Effective mass along ∇x from the ground state's density, in a body-centred tetragonal lattice with space group I4₁/amd

In the infinite continuum, H = −∇² + (∇²√ρ)/√ρ has ground state √ρ, where

ρ = 1 + 0.4 C₁
C₁ = cos x cos z − sin y sin z

The coordinates are the phases of the reciprocal basis vectors, in which ∇² = ∂x² + ∂y² + 1.5∂z². For small k along ∇x the lowest band is φ|k|². Bound φ = m/m*, which is also a mean-field condensate's superfluid fraction at this density.

Bounds are rounded outwards (lower ones down, upper ones up). Percentages come from the printed numbers.

For periodic u, the state √ρ exp(iκ(x + u)) has energy κ²J, where J = ⟨ρ|∇(x + u)|²⟩ is a mean over the cell. The best u is exact to order κ², so φ = min J. Subdividing the cell proves 0.43 ≤ ρ ≤ 1.57, so φ ≥ 0.43. By Cauchy–Schwarz, any conserved current also gives a lower bound. A uniform one gives φ ≥ 1/⟨1/ρ⟩ ≥ 0.91, and straight streamlines (Leggett) the mean of each line's harmonic mean, φ ≥ 0.95. At fixed x, ρ averages to 1, so no u(x) improves on φ ≤ 1.

Any u has a residual r = ∇·ρ∇(x + u), and correcting it would lower J by exactly ⟨r (−∇·ρ∇)⁻¹ r⟩. Replacing ρ there by its extremes puts the minimum between J − R/0.43 and J − R/1.57, where R = ⟨r (−∇²)⁻¹ r⟩. These four waves are needed, with −∇²f = tf:

wave | t | mean square
f₁ = sin x cos z | 2.5 | 1/4
f₂ = sin 2x | 4 | 1/2
f₃ = sin x sin y sin 2z | 8 | 1/8
f₄ = sin 2x cos 2z | 10 | 1/4

∇x·∇C₁ = −f₁. So u = 0 has r = −0.4 f₁ and R = 0.4²×(1/4)/2.5 ≈ 0.01600, giving 0.962 ≤ φ ≤ 0.990. Next vary u in f₁.

−∇·(C₁∇f₁) = (1/2) f₂ − 2 f₃ + (5/4) f₄

With coefficient c₁, J = 1 + 0.2 c₁ + 0.625 c₁². Near its minimum, u = −0.16 f₁ has J ≈ 0.984000 and
r = 0.032 f₂ − 0.128 f₃ + 0.08 f₄.
Then R ≈ 0.000544 (47% from f₃, 29% from f₄ and the rest from f₂), so 0.98273 ≤ φ ≤ 0.98366. The best u has the symmetry of ∇x·∇ρ, and all such waves up to a cutoff give:

symmetrized waves in u | J ≤ | φ ≥ | φ ≤ | width/(1 − φ) | time
1 with t ≤ 2.5 | 0.98401 | 0.98273 | 0.98366 | 5.6% | 0.9 ms
4 with t ≤ 6.5 | 0.98387 | 0.98288 | 0.98360 | 4.3% | 0.7 ms
9 with t ≤ 14 | 0.983425 | 0.983383 | 0.983414 | 0.19% | 0.8 ms
21 with t ≤ 20 | 0.9834073 | 0.9834016 | 0.9834058 | 0.025% | 4 ms
51 with t ≤ 38.5 | 0.98340461 | 0.98340446 | 0.98340457 | 0.00066% | 2 ms

So 1.01687548 ≤ m*/m ≤ 1.01687560. Second order in ρ − 1 gives 1 − 0.01600, which is provably too high, by about 3.6% of 1 − φ. Along ∇z, φ lies in [0.9497, 0.9498], so that direction is heavier.

Changing the modulation gives:

ρ | second order | certified φ
1 + 0.2 C₁ | 0.9960 | [0.9959, 0.9960]